The one-dimensional soft-Coulomb model of [H–H–He–H–H]²⁺

Four electrons on a continuous line repel by w(r) = 1/√(r² + 1), in atomic units. Fixed nuclei of charges 1, 1, 2, 1 and 1 at x = −4.25, −1.75, −0.25, 1.75 and 4.25 attract each with v(x) = −1/√((x + 4.25)² + 1) − 1/√((x + 1.75)² + 1) − 2/√((x + 0.25)² + 1) − 1/√((x − 1.75)² + 1) − 1/√((x − 4.25)² + 1). E is the lowest singlet, and E′ the second singlet. Nuclear repulsion is not included.

Bounds, including those on v, orbital energies and Onsager's cost, are rounded outwards (lower ones down, upper ones up). Gaps and the percentage recovered come from the printed numbers.

Cutting the line at ±12 with Neumann conditions can only lower E, and v ≥ −0.529 outside. With one, two, three or four electrons out there, their repulsion dropped and the rest bounded as below, the energy is at least −6.958 − 0.529 = −7.487, −5.390 − 2 × 0.529 = −6.448, −3.042 − 3 × 0.529 = −4.629 or −4 × 0.529 = −2.116. So a lower bound for |x| < 12 holds on the whole line, up to −7.487.

At the nuclei, v(−4.25) = −1 − 1/√7.25 − 2/√17 − 1/√37 − 1/√73.25 = −2.138, v(−1.75) = −1/√7.25 − 1 − 2/√3.25 − 1/√13.25 − 1/√37 = −2.920, v(−0.25) = −1/√17 − 1/√3.25 − 2 − 1/√5 − 1/√21.25 = −3.461, v(1.75) = −1/√37 − 1/√13.25 − 2/√5 − 1 − 1/√7.25 = −2.705 and v(4.25) = −1/√73.25 − 1/√37 − 2/√21.25 − 1/√7.25 − 1 = −2.086. Inside the cuts, orbitals 1 to 6 have energies of at least −3.042, −2.455, −2.097, −1.819, −1.573, −1.248. Dropping w gives E ≥ −2 × 3.042 − 2 × 2.455 = −10.994.

Onsager: w is positive definite, so the four electrons with countercharges 0.5, 0.9, 1.1, 0.9 and 0.5 at −4.25, −1.75, −0.25, 1.75 and 4.25 have energy ≥ 0, self-terms included. In place of their repulsion, v becomes −0.5/√((x + 4.25)² + 1) − 0.1/√((x + 1.75)² + 1) − 0.9/√((x + 0.25)² + 1) − 0.1/√((x − 1.75)² + 1) − 0.5/√((x − 4.25)² + 1), at a cost of ½(4 + 0.5² + 0.9² + 1.1² + 0.9² + 0.5²)w(0) + 0.99w(1.5) + 0.99w(2) + 0.9w(2.5) + 0.81w(3.5) + 0.55w(4) + 0.55w(4.5) + 0.9w(6) + 0.25w(8.5) ≤ 5.644. The new levels inside the cuts give E ≥ −2 × 0.952 − 2 × 0.686 − 5.644 = −8.920, recovering 73% of w's effect (about 2.86).

A preliminary trial state gives E ≤ −8.13. Bazley's inequality w ≥ P[P(w + c)⁻¹P]⁻¹P − c holds for any projection P and shift c > 0. If P keeps the orbital products with energy under the cutoff −8.13 + 6c, all others stay at or above −8.13, and a finite matrix gives the bound. Projected singly, the pairs in the orbitals (1,1,2,2), even or odd under exchange, would trade means for harmonic means:
pair | number | ⟨w⟩ | 1/⟨1/(w + 0.1)⟩ − 0.1
(1,1) even | 1 | 0.733 | 0.669
(1,2) odd | 3 | 0.557 − 0.104 ≈ 0.453 | 0.409
(1,2) even | 1 | 0.557 + 0.104 ≈ 0.661 | 0.580
(2,2) even | 1 | 0.540 | 0.426
First order is about −10.994 + 0.733 + 3 × 0.453 + 0.661 + 0.540 ≈ −7.701. The cutoff −7.53 keeps 198 singlets and gives −8.142. The best trial state's main configurations in the first eight orbitals have these uncertified weights.
orbitals | energy | in that matrix's lowest state | in the best trial state
(1,1,2,4) | −2 × 3.042 − 2.455 − 1.819 = −10.358 | 0.3694 | 0.3688
(1,1,2,2) | −2 × 3.042 − 2 × 2.455 = −10.994 | 0.3701 | 0.3667
(1,1,3,3) | −2 × 3.042 − 2 × 2.097 = −10.278 | 0.1059 | 0.1048
(1,1,4,4) | −2 × 3.042 − 2 × 1.819 = −9.722 | 0.0474 | 0.0482
(1,2,2,3) | −3.042 − 2 × 2.455 − 2.097 = −10.049 | 0.0332 | 0.0346
(1,1,3,5) | −2 × 3.042 − 2.097 − 1.573 = −9.754 | 0.0334 | 0.0335
(1,1,2,6) | −2 × 3.042 − 2.455 − 1.248 = −9.787 | 0.0103 | 0.0102
all others | – | 0.0303 | 0.0332

Rayleigh–Ritz with walls at ±12 gives upper bounds, and gaps are relative to w's effect, 2.86.
c | cutoff | Neumann states | lower | upper | gap | time
0.1 | −7.53 | 198 | −8.1414 | −8.1319 | 0.33% | 0.17 s
0.3 | −6.33 | 628 | −8.1363 | −8.1333 | 0.10% | 0.55 s
So −8.1363 ≤ E ≤ −8.1333. The trial state has ⟨Σw⟩ ≈ 2.35 and largest natural occupations 1.980, 1.684, 0.304, 0.023, with 0.51, 0.90, 1.24, 0.86 and 0.49 electrons nearest to x = −4.25, −1.75, −0.25, 1.75 and 4.25.

The same method encloses the other state.
state | bound without w (inside the cuts) | main orbitals and weight | lower | upper | minus E
second singlet | −10.636 | (1,1,2,3), 40% | −7.9046 | −7.9015 | [0.2287, 0.2348]

Moving the five nuclei gives:
spacings | nuclear repulsion | that plus E | E′ − E
1.5, 0.5, 1, 1.5 | 7.3538 | [−2.9791, −2.9768] | [0.4816, 0.4888]
2, 1, 1.5, 2 | 5.5572 | [−3.5477, −3.5440] | [0.3316, 0.3394]
2.5, 1.5, 2, 2.5 | 4.385901 | [−3.7504, −3.7473] | [0.2287, 0.2348]
3, 2, 2.5, 3 | 3.5957 | [−3.7908, −3.7864] | [0.1664, 0.1766]
4, 3, 3.5, 4 | 2.6246 | [−3.7226, −3.7142] | [0.0980, 0.1138]
So along this path the total has a local minimum between (2.5, 1.5, 2, 2.5) and (4, 3, 3.5, 4).